Positive operators on three qubits: is AB + BA ≥ 0?

X, Y, Z are Pauli matrices, and a string is a product of them. Show that A and B are nonnegative, and decide whether AB + BA ≥ 0, as it would be for numbers.
  (a) A = 7 − X₁X₂ − 2Z₁X₂ − 4Z₁Z₃; B = 5 + 3X₁X₂ + 2Y₁Y₃
  (b) A = 6 − 3X₁X₂ − 4Z₁X₂ + Z₁Z₃; B = 2 − X₁X₂ − Y₁Y₃
  (c) A = 7 + 2X₁X₂ − 3Z₁X₂ − 3Z₁Z₃; B = 5 + 3X₁X₂ + 4Y₁Y₃
  (d) A = 7 + 4X₁X₂ − 3Z₁X₂ − 2Z₁Z₃; B = 4 − 2X₁X₂ + Y₁Y₃

Bounds are rounded outwards (lower ones down, upper ones up).

(a) A sum Σ aP of mutually anticommuting strings squares to Σ a², so it is at least −√(Σ a²). Splitting the terms into such groups,
  −X₁X₂ − 4Z₁Z₃ ≥ −√(1 + 16) = −√17
  −2Z₁X₂ ≥ −2
and A ≥ 5 − √17 ≥ 0.87. Likewise
  3X₁X₂ + 2Y₁Y₃ ≥ −√(9 + 4) = −√13
and B ≥ 5 − √13 ≥ 1.39. If A and B commuted, that would settle it. But AB − BA = −4iZ₁X₂Y₃ − 12iY₁ + 8iX₁X₂Y₃ − 24iY₁X₂Z₃.

Anticommuting pairs drop out of the symmetric product: AB + BA = 64 + 32X₁X₂ − 20Z₁X₂ + 16X₁X₃ − 40Z₁Z₃ + 28Y₁Y₃. The question is whether M = AB + BA = 64 + 4H is nonnegative, where H = 8X₁X₂ − 5Z₁X₂ + 4X₁X₃ − 10Z₁Z₃ + 7Y₁Y₃.

Take these blocks side by side (unnormalized, with Z = 1 on ↑):
  |↑↑⟩ + |↑↓⟩ + 4|↓↓⟩ on sites 1 and 3, with ⟨X₁⟩ = ⟨X₁X₃⟩ = 4/9, ⟨Z₁⟩ = −7/9, ⟨Y₁Y₃⟩ = −4/9, ⟨Z₁Z₃⟩ = 8/9
  |↑⟩ − |↓⟩ on site 2, with ⟨X₂⟩ = −1
A term's mean is the product of its parts' means in the blocks. This gives ⟨H⟩ = 8·(4/9)·(−1) − 5·(−7/9)·(−1) + 4·(4/9) − 10·(8/9) + 7·(−4/9) = −53/3 ≤ −17.6666. Then ⟨M⟩ = 64 + 4·(−53/3) = −20/3 ≤ −6.6666, so the inequality is false. M's least eigenvalue (uncertified) is about −6.843.

(b) Grouping the terms,
  −3X₁X₂ − 4Z₁X₂ ≥ −√(9 + 16) = −5
  Z₁Z₃ ≥ −1
and A ≥ 0. Likewise
  −X₁X₂ − Y₁Y₃ ≥ −√(1 + 1) = −√2
and B ≥ 2 − √2 ≥ 0.58. But AB − BA = 6iZ₁X₂Y₃ + 8iY₁ − 8iX₁X₂Y₃ − 2iY₁X₂Z₃.

Now AB + BA = 30 − 24X₁X₂ − 16Z₁X₂ + 2X₁X₃ + 4Z₁Z₃ − 12Y₁Y₃. The question is whether M = AB + BA = 30 + 2H is nonnegative, where H = −12X₁X₂ − 8Z₁X₂ + X₁X₃ + 2Z₁Z₃ − 6Y₁Y₃.

Take the state:
  2|↑↑↑⟩ + |↑↑↓⟩ − 3|↑↓↑⟩ + 2|↑↓↓⟩ − 5|↓↑↑⟩ + 5|↓↓↑⟩ + 2|↓↓↓⟩ on sites 1, 2 and 3, with ⟨X₁X₂⟩ = 3/4, ⟨X₁X₃⟩ = −1/36, ⟨Y₁Y₃⟩ = 11/36, ⟨Z₁X₂⟩ = 7/12, ⟨Z₁Z₃⟩ = −19/36
This gives ⟨H⟩ = −12·(3/4) − 8·(7/12) − 1/36 + 2·(−19/36) − 6·(11/36) = −199/12 ≤ −16.5833. Then ⟨M⟩ = 30 + 2·(−199/12) = −19/6 ≤ −3.1666, so the inequality is false. M's least eigenvalue is about −3.239.

(c) Grouping the terms,
  2X₁X₂ − 3Z₁X₂ ≥ −√(4 + 9) = −√13
  −3Z₁Z₃ ≥ −3
and A ≥ 4 − √13 ≥ 0.39. Likewise
  3X₁X₂ + 4Y₁Y₃ ≥ −√(9 + 16) = −5
and B ≥ 0. But AB − BA = 16iZ₁X₂Y₃ − 18iY₁ + 24iX₁X₂Y₃ − 18iY₁X₂Z₃.

Now AB + BA = 82 + 62X₁X₂ − 30Z₁X₂ + 24X₁X₃ − 30Z₁Z₃ + 56Y₁Y₃. The question is whether M = AB + BA = 82 + 2H is nonnegative, where H = 31X₁X₂ − 15Z₁X₂ + 12X₁X₃ − 15Z₁Z₃ + 28Y₁Y₃.

Take these blocks side by side:
  6|↑↑⟩ + 3|↑↓⟩ − 4|↓↑⟩ on sites 1 and 3, with ⟨X₁⟩ = −48/61, ⟨Z₁⟩ = 29/61, ⟨X₁X₃⟩ = ⟨Y₁Y₃⟩ = −24/61, ⟨Z₁Z₃⟩ = 11/61
  |↑⟩ + |↓⟩ on site 2, with ⟨X₂⟩ = 1
This gives ⟨H⟩ = 31·(−48/61) − 15·(29/61) + 12·(−24/61) − 15·(11/61) + 28·(−24/61) = −3048/61 ≤ −49.9672. Then ⟨M⟩ = 82 + 2·(−3048/61) = −1094/61 ≤ −17.9344, so the inequality is false. M's least eigenvalue is about −18.025.

(d) Grouping the terms,
  4X₁X₂ − 3Z₁X₂ ≥ −√(16 + 9) = −5
  −2Z₁Z₃ ≥ −2
and A ≥ 0. Likewise
  −2X₁X₂ + Y₁Y₃ ≥ −√(4 + 1) = −√5
and B ≥ 4 − √5 ≥ 1.76. But AB − BA = 8iZ₁X₂Y₃ + 12iY₁ + 6iX₁X₂Y₃ + 8iY₁X₂Z₃.

Now AB + BA = 40 + 4X₁X₂ − 24Z₁X₂ + 4X₁X₃ − 16Z₁Z₃ + 14Y₁Y₃. The question is whether M = AB + BA = 40 + 2H is nonnegative, where H = 2X₁X₂ − 12Z₁X₂ + 2X₁X₃ − 8Z₁Z₃ + 7Y₁Y₃.

Take the state:
  4|↑↑↑⟩ + 2|↑↓↑⟩ + 5|↓↑↓⟩ − 4|↓↓↓⟩ on sites 1, 2 and 3, with ⟨X₁X₂⟩ = 0, ⟨X₁X₃⟩ = 24/61, ⟨Y₁Y₃⟩ = −24/61, ⟨Z₁X₂⟩ = 56/61, ⟨Z₁Z₃⟩ = 1
This gives ⟨H⟩ = −12·(56/61) + 2·(24/61) − 8 + 7·(−24/61) = −1280/61 ≤ −20.9836. Then ⟨M⟩ = 40 + 2·(−1280/61) = −120/61 ≤ −1.9672, so the inequality is false. M's least eigenvalue is about −2.187.